The ground-state spin of Fe₁₂ as a cuboctahedron

All 12 sites are Fe³⁺ (s = 5/2). H = Σ J Sᵢ·Sⱼ over 24 bonds (model values, cm⁻¹):
J = 60 on 1–3, 1–6, 1–7, 2–3, 2–8, 3–5, 4–5, 4–9, 5–6, 6–11, 7–12, 8–9, 8–12, 9–10, 10–11, 10–12
J = 50 on 1–2, 2–9, 3–4, 4–10, 5–11, 6–7, 7–8, 11–12
Without diagonalizing, which total spin from 0 to 30 has the least energy E(S)? M is the total Sᶻ.

Bounds are rounded outwards (lower ones down, upper ones up). Differences and the percentage come from the printed bounds.

Lieb–Mattis fails on the loop 1–2–3–1, with its 3 antiferromagnetic bonds. A best collinear state turns 3, 4, 6, 7, 8, 10 down and frustrates 1–2, 2–9, 3–4, 4–10, 5–11, 6–7, 7–8, 11–12, for an energy −8500 + 2×2500 = −3500 and |M| = 0.

S(A) sums the spins on the sites A, and a ⊗ b → c gives the sizes of two spins and of their sum. In a coupled state Sᵢ acts as gᵢS(A) (projection theorem), with g = 1 at first. Joining A to B adds the energy K times the product S(A)·S(B), where K = Σ J gᵢgⱼ over the bonds between them:
  Align S(1,5,8,10) to 10: g = 1/4.
  Align S(2,4,6,12) to 10: g = 1/4.
  Align S(3,7,9,11) to 10: g = 1/4.
  S(1,5,8,10) with S(2,4,6,12), 10 ⊗ 10 → 10: product (110 − 110 − 110)/2 = −55, K = 2×50×(1/4)×(1/4) + 6×60×(1/4)×(1/4) = 28.75, energy −1581.25; g scales by 1/2 and 1/2.
  S(1,2,4,5,6,8,10,12) with S(3,7,9,11), 10 ⊗ 10 → 0: product (0 − 110 − 110)/2 = −110, K = 10×60×(1/8)×(1/4) + 6×50×(1/8)×(1/4) = 28.125, energy −3093.75.
So min E ≤ −1581.25 − 3093.75 = −4675, with S = 0. A matrix-product state certifies E(0) ≤ −5068.5. Any sector with a lower bound above that is out.

Split H − 290M into solvable pieces and their symmetry images, whose minima add up to a lower bound. M′ is a piece's own M:
  10 S₁·S₇ − 20M′ is least at 5/2 ⊗ 5/2 → 1: 10×(−7.75) − 20×1 = −97.5; likewise S₂·S₃, S₂·S₈, S₄·S₅, S₄·S₉, S₆·S₁₁, S₇·S₁₂ and S₁₀·S₁₁
  25 S(1,2,3)² − 125M′ is least at spin 3/2: 25×3.75 − 125×(3/2) = −93.75 [8 images]
  10 S(1,5)·S(3,6) − 20M′ is least at 5 ⊗ 5 → 1: 10×(−29) − 20×1 = −310; likewise S(8,10)·S(9,12)
Bonds in several pieces get their full J: 50 + 10 = 60 on 1–3, 1–7 (and bonds equivalent by symmetry). The pieces' fields total 2×125 + 2×20 = 290 on every site. Subtract the squares' s(s+1) terms, 5250. The sum is −8×97.5 − 8×93.75 − 2×310 − 5250 = −7400, so at M = S, E(S) ≥ −7400 + 290S. That reaches −5068.5 at S ≈ 8.04, and excludes S ≥ 9.

A moment bound minimizes ⟨H⟩ requiring only ⟨O†O⟩ ≥ 0 for spin polynomials O of a given degree (at degree 3, scalars and vectors on connected sites), and that S² acts as S(S+1) in the moments used. Optimality adds two facts about a sector's lowest state: ⟨[H, Sᵢ·Sⱼ×Sₖ]⟩ = 0, and ⟨[O, [H, O]]⟩ ≥ 0 for O = Σ c Sᵢ·Sⱼ. Certified bounds on E(S) (costs are for S = 0), with a dash where one wasn't run:
S | multiplets | degree 1 (12 moments, <0.1 s) ≥ | degree 2 (321, 0.2 s) ≥ | + optimality (321, 0.5 s) ≥ | + degree 3 (2589, 10 s) ≥ | trial ≤
0 | 1,949,156 | −6020.1 | −5332.3 | −5279.5 | −5168.6 | −5068.5
1 | 5,696,691 | −6018.1 | −5313.5 | −5262.0 | −5155.3 | −5062.9
2 | 9,010,561 | −5990.7 | −5266.5 | −5216.8 | −5115.7 | −5033.2
3 | 1.2×10⁷ | −5932.4 | −5190.9 | −5143.9 | −5048.4 | –
4 | 1.3×10⁷ | −5843.6 | −5086.6 | −5042.8 | – | –
5 | 1.4×10⁷ | −5724.4 | −4953.3 | – | – | –
6 | 1.5×10⁷ | −5575.0 | −4790.6 | – | – | –
7 | 1.4×10⁷ | −5395.2 | −4597.7 | – | – | –
8 | 1.3×10⁷ | −5185.2 | −4373.8 | – | – | –
The spins not listed are already excluded.

Degree 1 removes none; degree 2 removes S = 5 to 8; optimality removes S = 4; degree 3 removes S = 3. E(0) is enclosed to 100.1 cm⁻¹ (2.0% of 5068.5). The bounds don't decide among S = 0, 1 and 2. The trial energy for S = 1 is 5.6 cm⁻¹ above that for 0, and E(1) is enclosed to 92.4.

Uncertified, symmetrized ⟨Sᵢ·Sⱼ⟩ at S = 0 in the last relaxation (trial state in brackets), for one bond of each symmetry class: −2.45 (−2.30) on 1–2, −4.16 (−3.89) on 1–3, −4.57 (−4.75) on 1–7.